Entropy of a sixteen-vertex model on the square lattice

Each edge of the infinite square lattice is empty (0) or carries a bond (1). A vertex has Boltzmann weight 1 with one bond or two bonds at a right angle; and is otherwise forbidden. Bound κ = lim Z^(1/N), where Z sums these weights on a rectangle of N vertices, with the outgoing edges free. The entropy per vertex is ln κ.

Bounds are rounded outwards (lower ones down, upper ones up), and the gaps between them come from the printed numbers.

Let λₙ and μₙ be the growth factors of Z per row on an open strip and on a cylinder, with rows of n vertices. Building Z column by column instead uses a matrix S that is symmetric, because the weights are mirror symmetric. Rayleigh's principle for S, with half of a strip as trial vector, gives κ^(n−m) ≥ λₙ/λₘ for even m < n, and tr Sⁿ gives κⁿ ≤ μₙ for even n (Calkin–Wilf).

Each growth factor is the top eigenvalue of a transfer matrix T, in which a row stands for the n edges that lead to the next. Rows equivalent under spatial symmetry form one class. Entry (i, j) sums the weights of all rows of class j that can follow one of class i. Rows that are forbidden, or that nothing can follow, are left out.

With no vertices a row is one free edge, so λ₀ = 2.
Strip of 1, on 0, 1: T = [2 3; 3 0], so λ₁ = 1 + √10 ≈ 4.1623.
Strip of 2, on 00, 01, 11: T = [2 6 5; 3 5 0; 5 0 0] has the characteristic factor x³ − 7x² − 33x + 125, so λ₂ ≈ 9.1158.
Cylinder of 2, joined both ways round, on 00, 01, 11: T = [2 4 3; 2 3 0; 3 0 0] has the characteristic factor x³ − 5x² − 11x + 27, so μ₂ ≈ 6.0789.
Strip of 3, on 000, 001, 010, 011, 101, 111: T = [2 6 3 10 4 8; 3 4 5 8 0 0; 3 10 0 0 8 0; 5 8 0 0 0 0; 4 0 8 0 0 0; 8 0 0 0 0 0] maps (49, 35, 36, 27, 25, 20) to (946, 683, 697, 525, 484, 392), so 946/49 ≤ λ₃ ≤ 392/20. Numerically, λ₃ ≈ 19.415.
Cylinder of 3, on 000, 001, 011, 111: T = [0 3 6 4; 1 4 4 0; 2 4 0 0; 4 0 0 0] maps (31, 26, 20, 15) to (258, 215, 166, 124), so 124/15 ≤ μ₃ ≤ 258/31. Numerically, μ₃ ≈ 8.2891.
Strip of 4, on 0000, 0001, 0010, 0011, 0101, 0110, 0111, 1001, 1011, 1111: T = [2 6 6 10 8 5 16 5 14 13; 3 5 9 7 7 8 13 0 0 0; 3 9 5 8 8 0 0 7 13 0; 5 7 8 13 0 0 0 0 0 0; 4 7 8 0 13 0 0 0 0 0; 5 16 0 0 0 0 0 13 0 0; 8 13 0 0 0 0 0 0 0 0; 5 0 14 0 0 13 0 0 0 0; 7 0 13 0 0 0 0 0 0 0; 13 0 0 0 0 0 0 0 0 0] maps (39, 28, 28, 21, 20, 22, 16, 21, 15, 12) to (1621, 1180, 1179, 888, 836, 916, 676, 873, 637, 507), so 1621/39 ≤ λ₄ ≤ 637/15. Numerically, λ₄ ≈ 41.982.
Cylinder of 4, on 0000, 0001, 0011, 0101, 0111, 1111: T = [2 8 12 4 16 7; 2 8 8 4 7 0; 3 8 7 0 0 0; 2 8 0 7 0 0; 4 7 0 0 0 0; 7 0 0 0 0 0] maps (53, 36, 27, 24, 20, 16) to (1246, 846, 636, 562, 464, 371), so 371/16 ≤ μ₄ ≤ 636/27. Numerically, μ₄ ≈ 23.467.
Cylinder of 6, on 000000, 000001, 000011, 000101, 000111, 001001, 001011, 001111, 010101, 010111, 011011, 011111, 111111: T = [2 12 18 12 24 9 48 42 4 30 18 60 18; 2 13 16 14 19 8 36 20 5 20 10 18 0; 3 16 20 10 20 7 20 18 0 0 0 0 0; 2 14 10 20 10 5 20 0 10 18 0 0 0; 4 19 20 10 18 0 0 0 0 0 0 0 0; 3 16 14 10 0 12 40 0 0 0 18 0 0; 4 18 10 10 0 10 18 0 0 0 0 0 0; 7 20 18 0 0 0 0 0 0 0 0 0 0; 2 15 0 30 0 0 0 0 18 0 0 0 0; 5 20 0 18 0 0 0 0 0 0 0 0 0; 6 20 0 0 0 18 0 0 0 0 0 0 0; 10 18 0 0 0 0 0 0 0 0 0 0 0; 18 0 0 0 0 0 0 0 0 0 0 0 0] maps (44, 31, 23, 21, 17, 23, 17, 13, 14, 12, 13, 10, 8) to (4497, 3152, 2373, 2153, 1741, 2350, 1710, 1342, 1435, 1218, 1298, 998, 792), so 792/8 ≤ μ₆ ≤ 1342/13. Numerically, μ₆ ≈ 101.93.

Each eigenvalue lies between a Rayleigh quotient and the largest ratio (Tv)ᵢ/vᵢ of a positive vector (Collatz–Wielandt), and what follows uses those enclosures unrounded, or the exact values. The table skips some odd n, takes the best m, and gives the least gap so far in ln κ over the entropy, Δ ≈ 0.766 per vertex.
n | m | κ ≥ | κ ≤ | gap/Δ | time
1 | 0 | 2.0811 | – | – | <0.01 s
2 | 0 | 2.1349 | 2.4656 | 19% | <0.01 s
3 | 0 | 2.1332 | – | 19% | <0.01 s
4 | 2 | 2.1460 | 2.2010 | 3.3% | <0.01 s
5 | 2 | 2.1455 | – | 3.3% | <0.01 s
6 | 4 | 2.1493 | 2.1614 | 0.73% | <0.01 s
8 | 6 | 2.1503 | 2.1533 | 0.18% | <0.01 s
10 | 8 | 2.15066 | 2.15141 | 0.046% | <0.01 s
12 | 10 | 2.15075 | 2.15096 | 0.013% | 0.03 s
14 | 12 | 2.150783 | 2.150838 | 0.0033% | 0.1 s
16 | 14 | 2.150791 | 2.150807 | 0.00097% | 0.5 s

Parity matters here: λ₂/λ₁ = 2.190 exceeds κ and μ₃^(1/3) = 2.024 is below κ.

Altogether 0.7658356 ≤ ln κ ≤ 0.7658432. With activities exp(∓0.01/2) for state 1, μ₁₆ gives κ ≤ 2.143153 and κ ≤ 2.158492. By convexity, with κ ≥ 2.150791, its share ρ of the edges obeys 0.3557 ≤ ρ ≤ 0.3575.